Handy–Bessis bounds for the well x⁴ − 0.25x³ + 0.5x² + 0.1x

A particle on the whole line has H = ½p² + V, with V = x⁴ − 0.25x³ + 0.5x² + 0.1x and ħ = m = 1. Bound the lowest level, E₀.

Bounds, including derived ones, are rounded outwards (lower ones down, upper ones up). Widths come from the printed numbers.

The lowest state has no node, so μₜ = ∫xᵗψ dx are the moments of a positive measure. For a test function h, (H − E)h = R with
  R = −0.5h″ + (x⁴ − 0.25x³ + 0.5x² + 0.1x − E)h.
At E = E₀, ∫Rψ dx = 0. Taking h = xᵗ gives
  μₜ₊₄ − 0.25μₜ₊₃ + 0.5μₜ₊₂ + 0.1μₜ₊₁ − Eμₜ − 0.5t(t − 1)μₜ₋₂ = 0
With μ₀ = 1, in terms of E, μ₁, μ₂ and μ₃,
  μ₄ = E − 0.1μ₁ − 0.5μ₂ + 0.25μ₃
  μ₅ = (20E − 2μ₁ + 80Eμ₁ − 18μ₂ − 35μ₃)/80
  μ₆ = (320 − 140E + 14μ₁ + 80Eμ₁ + 62μ₂ + 320Eμ₂ − 107μ₃)/320
  μ₇ = (1600 − 2140E + 19414μ₁ − 2800Eμ₁ + 1350μ₂ + 1600Eμ₂ + 705μ₃ + 6400Eμ₃)/6400

Their Hankel matrix must be positive. For instance,
  μ₂μ₄ − μ₃² = Eμ₂ − 0.1μ₁μ₂ − 0.5μ₂² + 0.25μ₂μ₃ − μ₃² ≥ 0
Where that fails, some h has R > 0, which the integral above forbids at E₀. At E = 0.6,
  h = x⁴ − 5x² + 8
  h″ = 12x² − 10
  R = x⁸ − 0.25x⁷ − 4.5x⁶ + 1.35x⁵ + 4.9x⁴ − 2.5x³ + x² + 0.8x + 0.2
R is positive, with minimum 0.11 at x ≈ −0.195. As h > 0 too, the local energy E + R/h exceeds E, and E₀ > 0.6 (Barta).
At E = 0.87,
  h = x⁶ − 10x⁴ + 0.5x³ + 35x² − 2x − 41
  h″ = 30x⁴ − 120x² + 3x + 70
  R = x¹⁰ − 0.25x⁹ − 9.5x⁸ + 3.1x⁷ + 29.005x⁶ − 11.5x⁵ − 29.25x⁴ + 12.315x³ + 8.85x² − 3.86x + 0.67
R is positive, with minimum 0.20 at x ≈ −0.877. Here h changes sign at x ≈ −1.51 and 1.72. Kept only where h < 0, so that hR < 0, the test function is a trial state of energy below E, so E₀ < 0.87.
The table has the best bounds found as more moments are used, each with an exactly checked h. Diagonalization guides the search for E. The interval's width is relative to the first excitation energy, E₁ − E₀ ≈ 1.93.

moments up to | matrix size | E₀ | width | seconds
x⁴ | 3 | ≥ −0.01 | — | 0.02
x⁶ | 4 | ≥ −0.01 | — | 0.03
x⁸ | 5 | ≥ 0.65 | — | 0.03
x¹⁰ | 6 | [0.67, 0.848] | 0.092 | 0.04
x¹² | 7 | [0.755, 0.842] | 0.045 | 0.05
x¹⁴ | 8 | [0.784, 0.842] | 0.030 | 0.05
x¹⁶ | 9 | [0.784, 0.808] | 0.012 | 0.07
x²⁰ | 11 | [0.8017, 0.80286] | 6.0×10⁻⁴ | 0.09
x²⁴ | 13 | [0.80234, 0.80268] | 1.8×10⁻⁴ | 0.1
x²⁸ | 15 | [0.8024290, 0.802452] | 1.2×10⁻⁵ | 0.2
x³² | 17 | [0.8024301, 0.8024340] | 2.0×10⁻⁶ | 0.2
x⁴⁰ | 21 | [0.80243274, 0.80243279] | 2.6×10⁻⁸ | 0.5

Any positive factor may multiply both the measure and the test function, which changes the recursion. With moments up to x¹⁰, and factors scaled to the diagonalized state's size:

factor | E₀ | width
exp(−0.4x²) | [0.765, 0.90] | 0.070
exp(−x²) | [0.786, 0.812] | 0.013
exp(−2x²) | [0.786, 0.87] | 0.044

With the factor exp(−x²),
  R = −0.5h″ + 2xh′ + (x⁴ − 0.25x³ − 1.5x² + 0.1x + 1 − E)h
  μₜ₊₄ − 0.25μₜ₊₃ − 1.5μₜ₊₂ + 0.1μₜ₊₁ + [(2t + 1) − E]μₜ − 0.5t(t − 1)μₜ₋₂ = 0
At E = 0.78,
  h = x⁶ − 9x⁴ + 3x³ + 16x² + 1.6x + 73.3
  h′ = 6x⁵ − 36x³ + 9x² + 32x + 1.6
  h″ = 30x⁴ − 108x² + 18x + 32
  R = x¹⁰ − 0.25x⁹ − 10.5x⁸ + 5.35x⁷ + 40.97x⁶ − 7.8x⁵ − 39.78x⁴ − 0.465x³ + 11.73x² + 1.882x + 0.126
R is positive, with minimum 0.049 at x ≈ −0.0837. Also h > 0, so E₀ > 0.78.
At E = 0.82,
  h = x⁴ − 0.3x³ − 1.4x² − 0.07x − 7.6
  h′ = 4x³ − 0.9x² − 2.8x − 0.07
  h″ = 12x² − 1.8x − 2.8
  R = x⁸ − 0.55x⁷ − 2.825x⁶ + 0.83x⁵ + 2.6675x⁴ + 0.011x³ − 0.459x² − 0.0126x + 0.032
R is positive, with minimum 0.0087 at x ≈ 0.303. Here h changes sign at x ≈ −1.79 and 1.99, so E₀ < 0.82.

moments up to | E₀ with this factor | width | seconds
x⁴ | ≥ 0.34 | — | 0.02
x⁶ | [0.68, 1.19] | 0.26 | 0.03
x⁸ | [0.68, 0.814] | 0.069 | 0.03
x¹⁰ | [0.786, 0.812] | 0.013 | 0.04
x¹² | [0.8007, 0.812] | 0.0059 | 0.05
x¹⁴ | [0.8010, 0.80273] | 9.0×10⁻⁴ | 0.05
x¹⁶ | [0.80208, 0.80258] | 2.6×10⁻⁴ | 0.06
x²⁰ | [0.802420, 0.802440] | 1.0×10⁻⁵ | 0.09
x²⁴ | [0.80243255, 0.8024347] | 1.1×10⁻⁶ | 0.1
x²⁸ | [0.80243266, 0.80243280] | 7.3×10⁻⁸ | 0.2

Together, these bounds put E₀ in [0.80243274, 0.80243279].

Perturbation theory about the oscillator 2x², whose lowest state is exp(−x²), multiplies that state by 1 + h₁ + h₂ + …, with
  h₁ = (3x + 45x² + 10x³ − 30x⁴)/240
  h₂ = (−1440x + 6291x² − 600x³ + 6990x⁴ − 5600x⁶ − 2400x⁷ + 3600x⁸)/460800
Its partial sums, of the terms as rounded, compare with the best bounds on E₀ as follows.

order | energy term | sum | (sum − nearer bound)/(E₁ − E₀)
0 and 1 | 0.8125 | 0.81250 | 0.0052
2 | −699/51200 ≈ −0.01365 | 0.79885 | −0.0019
3 | 671/81920 ≈ 0.00819 | 0.80704 | 0.0024
4 | ≈ −0.01188 | 0.79516 | −0.0038
5 | ≈ 0.02145 | 0.81661 | 0.0073
6 | ≈ −0.04702 | 0.76959 | −0.017

Let E* be the lowest level for V = x⁴ − 0.25x³ + 0.25x² + 0.1x. With test functions exp(−x²) h,
  R = −0.5h″ + 2xh′ + (x⁴ − 0.25x³ − 1.75x² + 0.1x + 1 − E)h
  μₜ₊₄ − 0.25μₜ₊₃ − 1.75μₜ₊₂ + 0.1μₜ₊₁ + [(2t + 1) − E]μₜ − 0.5t(t − 1)μₜ₋₂ = 0
  μ₄ = −1 + E − 0.1μ₁ + 1.75μ₂ + 0.25μ₃
  μ₅ = (−20 + 20E − 242μ₁ + 80Eμ₁ + 27μ₂ + 145μ₃)/80
  μ₆ = (−260 + 580E − 298μ₁ + 80Eμ₁ − 593μ₂ + 320Eμ₂ + 253μ₃)/320
At E = 0.7,
  h = x⁶ − 10x⁴ + 5x³ + 30x² + 2x + 101
  h′ = 6x⁵ − 40x³ + 15x² + 60x + 2
  h″ = 30x⁴ − 120x² + 30x + 60
  R = x¹⁰ − 0.25x⁹ − 11.75x⁸ + 7.6x⁷ + 58.55x⁶ − 15.25x⁵ − 49.5x⁴ + 5.75x³ + 12.45x² − 0.3x + 0.3
R is positive, with minimum 0.30 at x ≈ 0.0120. Also h > 0, so E* > 0.7.
At E = 0.76,
  h = x⁴ − 0.3x³ − 1.9x² − 0.1x − 7.4
  h′ = 4x³ − 0.9x² − 3.8x − 0.1
  h″ = 12x² − 1.8x − 3.8
  R = x⁸ − 0.55x⁷ − 3.575x⁶ + x⁵ + 4.16x⁴ − 0.037x³ − 1.116x² − 0.064x + 0.124
R is positive, with minimum 0.019 at x ≈ 0.401. Here h changes sign at x ≈ −1.85 and 2.07, so E* < 0.76.
Moments up to x²⁸ put E* in [0.73607136, 0.73607156], and E* − E₀ in [−0.06636143, −0.06636118].